What an optimal T2′ certificate looks like

Example 1: hydrogen sulfide with its H2–S–H3 angle at 145°, in cc-pVDZ

Hydrogen sulfide (H₂S, SMILES S), with its H2–S–H3 angle set to 145°. Its nuclei are fixed at these points, in Å:
S 0 0 0.044
H2 0 −1.265 −0.355
H3 0 1.265 −0.355
We keep 8 electrons in 23 localized RHF/cc-pVDZ orbitals, and freeze 10 core electrons. Filled in Hartree–Fock: 1 = sp(S), 2 = px(S), 3 = σ(S–H2), 4 = σ(S–H3). Empty: 5 = σ*(S–H2), 6 = σ*(S–H3). Outer (empty, and beyond the valence shells): 7–15 = s, px, py, pz, dxy, dyz, dz², dxz, dx²−y² on S; 16–19 = s, px, py, pz on H2; 20–23 = s, px, py, pz on H3.

H is the Hamiltonian in these orbitals, defined by its integrals rounded to doubles, and E₀ is its lowest singlet energy, in this finite basis and not the continuum. Energies are in millihartree, measured from the Hartree–Fock energy, rounded to −398.62626 hartree. Hartree–Fock means the solution that our iterations reach, which need not be the lowest. Bounds are proved, rounding errors included, and other numbers are only computed. The bounds are rounded outwards, and the windows between them come from the printed numbers. A solve can stop short of its optimum, usually by under 0.1 millihartree, so two solves of the same program can differ slightly.

A lower bound L comes from a semidefinite program that writes H − L as a sum of squares, plus terms that vanish at this electron number and spin. The P, Q and G conditions supply the squares O†O in which O is a sum of terms a_p a_q (P), of terms a†_p a†_q (Q), or of terms a†_p a_q and a constant (G). The T2′ condition supplies (C + u)†(C + u) + (C + v)(C + v)†, whose three-body parts cancel. Here C is a sum of cubic terms a†_p a_q a_r, and u and v are sums of single annihilators. We use the doublet part of T2′, in which C has spin ½ and is a sum of terms E_pq a_r, where E_pq = a†_p↑ a_q↑ + a†_p↓ a_q↓. The dual program minimizes the energy over one- and two-electron density matrices that give the vanishing terms a zero mean and no allowed square a negative one. No real state need have these relaxed density matrices. A square's mean is a quadratic form in its coefficients, so each condition says that this form's matrix has no negative eigenvalue. To write it, we normal-order the terms with respect to Hartree–Fock, and count distinct products of spin-orbital operators as orthonormal.

An upper bound comes from a trial state, for which we try two or more choices of orbitals and starting point, suggested by a rough solve with T2′, and keep the most promising. Apart from the bound, we compute the state's second-order perturbation correction, from a random sample of its terms if there are too many to sum. After the rough solve, each solve starts near the trial state's density matrices or from an earlier solution, so a relaxed value that hardly affects the lower bound can stay too close to the trial state's.

A selected-CI trial state of about 1 million determinants in natural orbitals gives E₀ ≤ −175.3, and second-order perturbation theory would lower its energy by 0.02. P, Q and G give E₀ ≥ −215.6, so the window between the bounds is 40.3 wide. Adding T2′ gives E₀ ≥ −176.5, a window of 1.2.

Where the energy is. The pair energy of two occupied orbitals is the mean of the terms of H that move an electron from each into the empty orbitals.
pair (a selection) | in the trial state | relaxed, with P, Q and G | relaxed, with T2′ too
1,1: sp(S), sp(S) | −17.9 | −25.7 | −18.1
1,2: sp(S), px(S) | −20.7 | −23.0 | −20.8
1,4: sp(S), σ(S–H3) | −10.7 | −11.8 | −10.8
2,2: px(S), px(S) | −18.5 | −21.8 | −18.7
2,3: px(S), σ(S–H2) | −16.0 | −19.5 | −16.1
3,4: σ(S–H2), σ(S–H3) | −7.9 | −10.2 | −8.0
4,4: σ(S–H3), σ(S–H3) | −25.5 | −32.7 | −25.6

Where the slack is. The certificate isn't unique, since a conserved quantity such as N̂ times an annihilator can be moved between C and u and v. We move all of those out of C, which makes its coefficients traceless. A block's weight is the sum of its squared coefficients, its rank counts its orthogonal squares that weigh over 1 millihartree, and its slack is the mean of its squares in the trial state. The slacks add up to the window, apart from rounding. A spin multiplet of squares counts once in the rank, and in full in the weight. With T2′, the ranks can depend on how many squares our solver starts with, and need not be what the optimum requires. With P, Q and G alone:
block | rank | weight | slack
singlet P | 194 | 28000 | 7.81
triplet P | 156 | 55000 | 7.25
singlet Q | 5 | 620 | 1.94
triplet Q | 1 | 46 | 0.04
singlet G | 74 | 27000 | 15.09
triplet G | 52 | 15000 | 8.15
With T2′:
block | rank | weight | slack
singlet P | 85 | 10000 | 0.02
triplet P | 60 | 11000 | 0.01
singlet Q | 1 | 40 | 0.01
triplet Q | 0 | under 1 | 0.00
singlet G | 11 | 1800 | 0.19
triplet G | 4 | 51 | 0.00
T2′ | 26 | 40000 | 0.90

Dressed annihilators. The Hartree–Fock state is annihilated by a_s if s is empty and by a†_s if s is filled. So call a_s the leading term of s, in u if s is empty and in v if it is filled. Let Z be the Gram matrix of the T2′ squares' coefficients, shared equally between the two spins, and let W be its block on the leading terms. Column s of Z W⁻¹ defines a square τ_s with the coefficient 1 on the leading term of s and 0 on the other leading terms. Here W is nearly singular, so in forming the τ_s we don't count the leading term of 5. With no repulsion, W could be f − μ on the empty orbitals and μ − f on the filled ones, for the Fock matrix f and a Fermi level μ. The table compares them, for the valence orbitals and one outer orbital of each type. It then gives, in thousandths, the trial state's mean of the leading term's square alone (n_s or 1 − n_s, for one spin), its mean of τ_s, and the mean of τ_s at the relaxed density matrices of P, Q and G, where a negative value is a violation. We start the solver with each W_ss near |f_ss − μ|. We stop it once the bound has settled, so a W_ss that hardly affects the bound can still be well off its optimal value.
orbital (a selection) | f_ss | W_ss | leading term alone | τ_s | τ_s, relaxed
1 sp(S) | −544 | 274 | 21.2 | 0.27 | −3.6
2 px(S) | −375 | 129 | 25.7 | 0.37 | 2.5
3 σ(S–H2) | −745 | 464 | 22.6 | 0.16 | −9.6
4 σ(S–H3) | −745 | 464 | 22.6 | 0.16 | −9.6
5 σ*(S–H2) | 375 | 221 | 18.1 | – | –
6 σ*(S–H3) | 375 | 221 | 18.1 | 0.17 | −5.8
7 outer s(S) | 833 | 704 | 2.6 | 0.01 | −0.7
8 outer px(S) | 704 | 581 | 5.7 | 0.02 | −0.3
11 outer dxy(S) | 953 | 772 | 7.1 | 0.04 | −2.7
16 outer s(H2) | 499 | 361 | 1.3 | 0.03 | −0.3
17 outer px(H2) | 1562 | 1342 | 1.3 | 0.01 | −0.3

Off the diagonal:
orbitals (a selection) | f_st | W_st
1,4 (occupied) | −173 | 144
3,4 (occupied) | −89 | 72
12,22 (empty) | −319 | −298
11,21 (empty) | −300 | −279
15,18 (empty) | 289 | 280
13,15 (empty) | 231 | 201

Double excitations. If the state has the amplitude t on the excitation i↑ j↓ → a↑ b↓, then to first order τ_a needs the term −t E_bj a_i and τ_i the term t E_jb a_a, in order to vanish on it. First-order perturbation theory with the diagonal of f gives t = −(ai|bj)/Δ, where Δ = f_aa + f_bb − f_ii − f_jj. The trial state's counterpart is ⟨a†_a↑ a†_b↓ a_j↓ a_i↑⟩.
i,j → a,b (a selection) | (ai|bj) | Δ | first-order t | trial state | coefficient in τ_a | in τ_i
1,1 → 10,10: sp(S), sp(S) → outer pz(S), outer pz(S) | 58 | 2502 | −0.023 | −0.029 | 0.030 | −0.017
1,1 → 12,12: sp(S), sp(S) → outer dyz(S), outer dyz(S) | 58 | 3414 | −0.017 | −0.026 | 0.026 | −0.019
1,1 → 13,13: sp(S), sp(S) → outer dz²(S), outer dz²(S) | 83 | 3042 | −0.027 | −0.036 | 0.037 | −0.030
1,1 → 14,14: sp(S), sp(S) → outer dxz(S), outer dxz(S) | 72 | 2800 | −0.026 | −0.030 | 0.033 | −0.031
1,2 → 6,11: sp(S), px(S) → σ*(S–H3), outer dxy(S) | 34 | 2247 | −0.015 | −0.018 | 0.037 | −0.018
1,2 → 10,8: sp(S), px(S) → outer pz(S), outer px(S) | 41 | 2330 | −0.018 | −0.021 | 0.023 | −0.013
1,3 → 5,6: sp(S), σ(S–H2) → σ*(S–H2), σ*(S–H3) | −11 | 2039 | 0.005 | 0.013 | – | 0.015
2,1 → 14,13: px(S), sp(S) → outer dxz(S), outer dz²(S) | 42 | 2752 | −0.015 | −0.018 | 0.020 | −0.015
2,1 → 15,14: px(S), sp(S) → outer dx²−y²(S), outer dxz(S) | 40 | 3084 | −0.013 | −0.018 | 0.017 | −0.013
2,2 → 8,8: px(S), px(S) → outer px(S), outer px(S) | 74 | 2158 | −0.034 | −0.039 | 0.041 | −0.022
2,2 → 11,11: px(S), px(S) → outer dxy(S), outer dxy(S) | 79 | 2656 | −0.030 | −0.038 | 0.040 | −0.026
2,2 → 14,14: px(S), px(S) → outer dxz(S), outer dxz(S) | 79 | 2462 | −0.032 | −0.037 | 0.040 | −0.028
2,2 → 15,15: px(S), px(S) → outer dx²−y²(S), outer dx²−y²(S) | 72 | 3368 | −0.021 | −0.034 | 0.031 | −0.024
3,1 → 5,5: σ(S–H2), sp(S) → σ*(S–H2), σ*(S–H2) | −10 | 2039 | 0.005 | 0.020 | – | 0.019
3,2 → 5,8: σ(S–H2), px(S) → σ*(S–H2), outer px(S) | −39 | 2199 | 0.018 | 0.019 | – | 0.018
3,3 → 6,5: σ(S–H2), σ(S–H2) → σ*(S–H3), σ*(S–H2) | 12 | 2240 | −0.005 | −0.018 | −0.066 | −0.021
3,3 → 6,6: σ(S–H2), σ(S–H2) → σ*(S–H3), σ*(S–H3) | 20 | 2240 | −0.009 | −0.013 | −0.001 | −0.018
3,3 → 16,16: σ(S–H2), σ(S–H2) → outer s(H2), outer s(H2) | 38 | 2488 | −0.015 | −0.017 | 0.023 | −0.014
4,4 → 6,6: σ(S–H3), σ(S–H3) → σ*(S–H3), σ*(S–H3) | 131 | 2240 | −0.058 | −0.084 | 0.067 | −0.078
4,4 → 12,12: σ(S–H3), σ(S–H3) → outer dyz(S), outer dyz(S) | 45 | 3816 | −0.012 | −0.015 | 0.016 | −0.015
4,4 → 22,22: σ(S–H3), σ(S–H3) → outer py(H3), outer py(H3) | 78 | 5652 | −0.014 | −0.016 | 0.019 | −0.012
4,4 → 23,23: σ(S–H3), σ(S–H3) → outer pz(H3), outer pz(H3) | 77 | 4750 | −0.016 | −0.019 | 0.021 | −0.014

Other terms. These are the largest coefficients of E_pq a_r in some of the τ_s. Before each we give the integral (sr|pq), to which its product with a†_s contributes.

τ_1, led by sp(S):
p,q,r | (sr|pq) | coefficient
20,4,23: outer s(H3), σ(S–H3), outer pz(H3) | −7 | 0.12
16,3,19: outer s(H2), σ(S–H2), outer pz(H2) | −7 | 0.12
10,10,1: outer pz(S), outer pz(S), sp(S) | 409 | −0.10
7,10,1: outer s(S), outer pz(S), sp(S) | 77 | −0.09
16,19,3: outer s(H2), outer pz(H2), σ(S–H2) | −4 | 0.09
20,23,4: outer s(H3), outer pz(H3), σ(S–H3) | −4 | 0.09
6,12,1: σ*(S–H3), outer dyz(S), sp(S) | 52 | −0.09
5,12,1: σ*(S–H2), outer dyz(S), sp(S) | −52 | 0.09

τ_2, led by px(S):
p,q,r | (sr|pq) | coefficient
20,4,21: outer s(H3), σ(S–H3), outer px(H3) | −10 | 0.13
8,8,2: outer px(S), outer px(S), px(S) | 406 | −0.13
16,3,17: outer s(H2), σ(S–H2), outer px(H2) | −10 | 0.13
6,4,21: σ*(S–H3), σ(S–H3), outer px(H3) | −26 | 0.12
5,3,17: σ*(S–H2), σ(S–H2), outer px(H2) | −26 | 0.12
17,3,16: outer px(H2), σ(S–H2), outer s(H2) | 2 | −0.11
21,4,20: outer px(H3), σ(S–H3), outer s(H3) | 2 | −0.11
21,21,21: outer px(H3), outer px(H3), outer px(H3) | 65 | −0.09

τ_11, led by outer dxy(S):
p,q,r | (sr|pq) | coefficient
3,3,2: σ(S–H2), σ(S–H2), px(S) | −71 | −0.05
4,4,2: σ(S–H3), σ(S–H3), px(S) | 71 | 0.05
19,19,2: outer pz(H2), outer pz(H2), px(S) | −63 | −0.04
23,23,2: outer pz(H3), outer pz(H3), px(S) | 63 | 0.04
17,17,2: outer px(H2), outer px(H2), px(S) | −68 | −0.04
21,21,2: outer px(H3), outer px(H3), px(S) | 68 | 0.04
11,2,2: outer dxy(S), px(S), px(S) | 79 | 0.04
9,7,2: outer py(S), outer s(S), px(S) | 42 | 0.04

τ_14, led by outer dxz(S):
p,q,r | (sr|pq) | coefficient
1,1,2: sp(S), sp(S), px(S) | 74 | 0.07
1,2,1: sp(S), px(S), sp(S) | 57 | 0.05
2,1,1: px(S), sp(S), sp(S) | 57 | 0.05
10,7,2: outer pz(S), outer s(S), px(S) | 50 | 0.05
14,2,2: outer dxz(S), px(S), px(S) | 79 | 0.04
8,7,1: outer px(S), outer s(S), sp(S) | 40 | 0.04
7,10,2: outer s(S), outer pz(S), px(S) | 50 | 0.03
14,1,1: outer dxz(S), sp(S), sp(S) | 72 | 0.03

How the squares rebuild H. The term a†_s↑ a†_p↓ a_q↓ a_r↑ has the coefficient (sr|pq) in H. The T2′ squares supply it through products of a cubic term with a single operator from u or v, which can carry any of the four indices, and through products of two cubic terms. Up to rounding, the parts in each row add up to the integral.
integral (a selection) | value | single s | single r | single p | single q | two cubic terms | P | Q and G
(1,2|1,2) | 59 | 23 | 3 | 23 | 3 | −2 | 1 | 8
(1,2|1,14) | 57 | 11 | 1 | 11 | 32 | 1 | 0 | 2
(1,2|15,2) | 49 | 4 | 5 | 27 | 2 | 5 | 0 | 6
(1,13|1,13) | 83 | 7 | 27 | 7 | 27 | 2 | 6 | 7
(3,5|3,5) | 131 | 34 | 20 | 34 | 20 | 8 | 9 | 8
(4,21|6,21) | −69 | −12 | −23 | −1 | −24 | 3 | −11 | 0
(4,23|6,23) | −68 | −10 | −23 | −1 | −24 | 2 | −10 | 0
(6,22|6,22) | 90 | 0 | 32 | 0 | 32 | −3 | 29 | 0
(6,23|6,23) | 74 | 1 | 21 | 1 | 21 | −2 | 34 | −1

Example 2: hydrogen sulfide, in cc-pVDZ

The definitions and methods carry over from above, with every symbol now referring to this example.

Hydrogen sulfide (H₂S, SMILES S). Its nuclei are fixed at these points, in Å:
S 0 0 0.102
H2 0 −0.957 −0.817
H3 0 0.957 −0.817
We keep 8 electrons in 23 delocalized RHF/cc-pVDZ orbitals, and freeze 10 core electrons. They are named by their main parts. Filled in Hartree–Fock: 1 = sp(S) + σ(S–H2) + σ(S–H3), 2 = σ(S–H2) − σ(S–H3), 3 = sp(S) − σ(S–H2) − σ(S–H3), 4 = px(S). Empty: 5 = σ*(S–H2) − σ*(S–H3), 6 = σ*(S–H2) + σ*(S–H3). Outer (empty, and beyond the valence shells): 7–15 = s, px, py, pz, dxy, dyz, dz², dxz, dx²−y² on S; 16–19 = s, px, py, pz on H2; 20–23 = s, px, py, pz on H3.

Energies are in millihartree, measured from the Hartree–Fock energy, rounded to −398.69439 hartree.

A selected-CI trial state of about 500,000 determinants in natural orbitals gives E₀ ≤ −170.6, and second-order perturbation theory would lower its energy by 0.07. P, Q and G give E₀ ≥ −209.7, so the window between the bounds is 39.1 wide. Adding T2′ gives E₀ ≥ −171.8, a window of 1.2.

Where the energy is.
pair (a selection) | in the trial state | relaxed, with P, Q and G | relaxed, with T2′ too
1,2 | −16.1 | −21.0 | −16.2
2,2 | −18.1 | −22.1 | −18.2
2,3 | −23.7 | −27.1 | −23.8
2,4 | −17.6 | −20.2 | −17.7
3,3 | −17.5 | −21.6 | −17.6
3,4 | −22.4 | −25.0 | −22.5
4,4 | −17.2 | −20.2 | −17.4

Where the slack is. With P, Q and G alone:
block | rank | weight | slack
singlet P | 192 | 26000 | 7.47
triplet P | 156 | 54000 | 7.38
singlet Q | 5 | 660 | 1.90
triplet Q | 0 | under 1 | 0.00
singlet G | 75 | 27000 | 14.71
triplet G | 52 | 16000 | 7.54
With T2′:
block | rank | weight | slack
singlet P | 89 | 10000 | 0.02
triplet P | 68 | 11000 | 0.01
singlet Q | 1 | 11 | 0.00
triplet Q | 0 | under 1 | 0.00
singlet G | 11 | 1700 | 0.17
triplet G | 2 | 14 | 0.00
T2′ | 26 | 39000 | 0.83

Dressed annihilators.
orbital (a selection) | f_ss | W_ss | leading term alone | τ_s | τ_s, relaxed
1 | −982 | 725 | 12.0 | 0.09 | −8.3
2 | −589 | 393 | 24.2 | 0.15 | −9.0
3 | −497 | 312 | 26.4 | 0.18 | −7.7
4 | −380 | 197 | 22.5 | 0.22 | 2.8
5 | 338 | 130 | 19.3 | 0.24 | −3.0
6 | 406 | 188 | 13.6 | 0.23 | −2.6
7 | 915 | 717 | 2.5 | 0.01 | −0.6
8 | 700 | 520 | 5.6 | 0.02 | −0.3
11 | 898 | 662 | 7.0 | 0.04 | −2.8
16 | 531 | 344 | 1.2 | 0.04 | 0.1
17 | 1586 | 1313 | 1.4 | 0.01 | −0.3

Off the diagonal:
orbitals (a selection) | f_st | W_st
12,19 (empty) | −298 | −289
13,22 (empty) | 293 | 276
22,23 (empty) | −274 | −243
14,21 (empty) | 222 | 202

Double excitations.
i,j → a,b (a selection) | (ai|bj) | Δ | first-order t | trial state | coefficient in τ_a | in τ_i
1,1 → 6,6 | 66 | 2776 | −0.024 | −0.028 | 0.022 | −0.029
2,1 → 5,6 | 43 | 2315 | −0.019 | −0.021 | 0.022 | −0.021
2,2 → 5,5 | 90 | 1854 | −0.049 | −0.064 | 0.065 | −0.063
2,2 → 6,6 | 64 | 1990 | −0.032 | −0.041 | 0.043 | −0.041
2,3 → 5,6 | −48 | 1830 | 0.026 | 0.036 | −0.036 | 0.033
3,2 → 5,6 | −43 | 1830 | 0.023 | 0.035 | −0.033 | 0.032
3,3 → 5,5 | 64 | 1670 | −0.038 | −0.060 | 0.058 | −0.063
3,3 → 6,6 | 46 | 1806 | −0.025 | −0.033 | 0.036 | −0.033
3,3 → 13,13 | 77 | 2990 | −0.026 | −0.032 | 0.036 | −0.030
3,3 → 14,14 | 65 | 2798 | −0.023 | −0.027 | 0.030 | −0.027
3,4 → 5,11 | −45 | 2113 | 0.021 | 0.028 | −0.029 | 0.030
3,4 → 10,8 | 42 | 2314 | −0.018 | −0.020 | 0.022 | −0.018
4,4 → 6,6 | 25 | 1572 | −0.016 | −0.027 | 0.027 | −0.032
4,4 → 8,8 | 74 | 2160 | −0.034 | −0.040 | 0.042 | −0.028
4,4 → 11,11 | 79 | 2556 | −0.031 | −0.038 | 0.040 | −0.030
4,4 → 14,14 | 79 | 2564 | −0.031 | −0.037 | 0.040 | −0.031

Other terms.

τ_2:
p,q,r | (sr|pq) | coefficient
18,18,1 | 127 | −0.09
22,22,1 | −127 | 0.09
23,23,1 | −141 | 0.09
19,19,1 | 141 | −0.09
21,21,1 | −135 | 0.08
17,17,1 | 135 | −0.08
22,22,6 | 100 | −0.08
18,18,6 | −100 | 0.08

τ_6:
p,q,r | (sr|pq) | coefficient
8,4,20 | −8 | −0.11
8,4,16 | −8 | −0.11
6,1,20 | −4 | 0.10
6,1,16 | −4 | 0.10
8,4,7 | 18 | 0.10
11,4,9 | −22 | −0.08
5,2,6 | −28 | −0.08
10,3,16 | −7 | −0.08

How the squares rebuild H.
integral (a selection) | value | single s | single r | single p | single q | two cubic terms | P | Q and G
(1,2|1,2) | 123 | 39 | 11 | 39 | 11 | 14 | 1 | 8
(1,2|3,5) | 72 | 29 | 2 | 20 | 5 | 11 | 1 | 5
(1,2|4,11) | −70 | −20 | −1 | −6 | −26 | −8 | 0 | −9
(1,2|5,6) | 82 | 31 | 17 | 4 | 12 | 14 | 1 | 3
(1,2|6,12) | 64 | 34 | 5 | 0 | 11 | 13 | 0 | 3
(1,3|1,3) | 91 | 35 | 4 | 35 | 4 | 7 | 1 | 6
(2,6|5,6) | −62 | −25 | −10 | −2 | −11 | −6 | −6 | −1
(3,13|3,13) | 77 | 9 | 21 | 9 | 21 | 3 | 6 | 7
(3,13|6,13) | −46 | −8 | −17 | 1 | −13 | −4 | −1 | −4
(4,11|4,11) | 79 | 6 | 24 | 6 | 24 | 4 | 5 | 9
(5,6|5,6) | 91 | 8 | 12 | 8 | 12 | 15 | 32 | 2
(7,8|7,8) | 60 | 7 | 4 | 7 | 4 | 16 | 21 | 2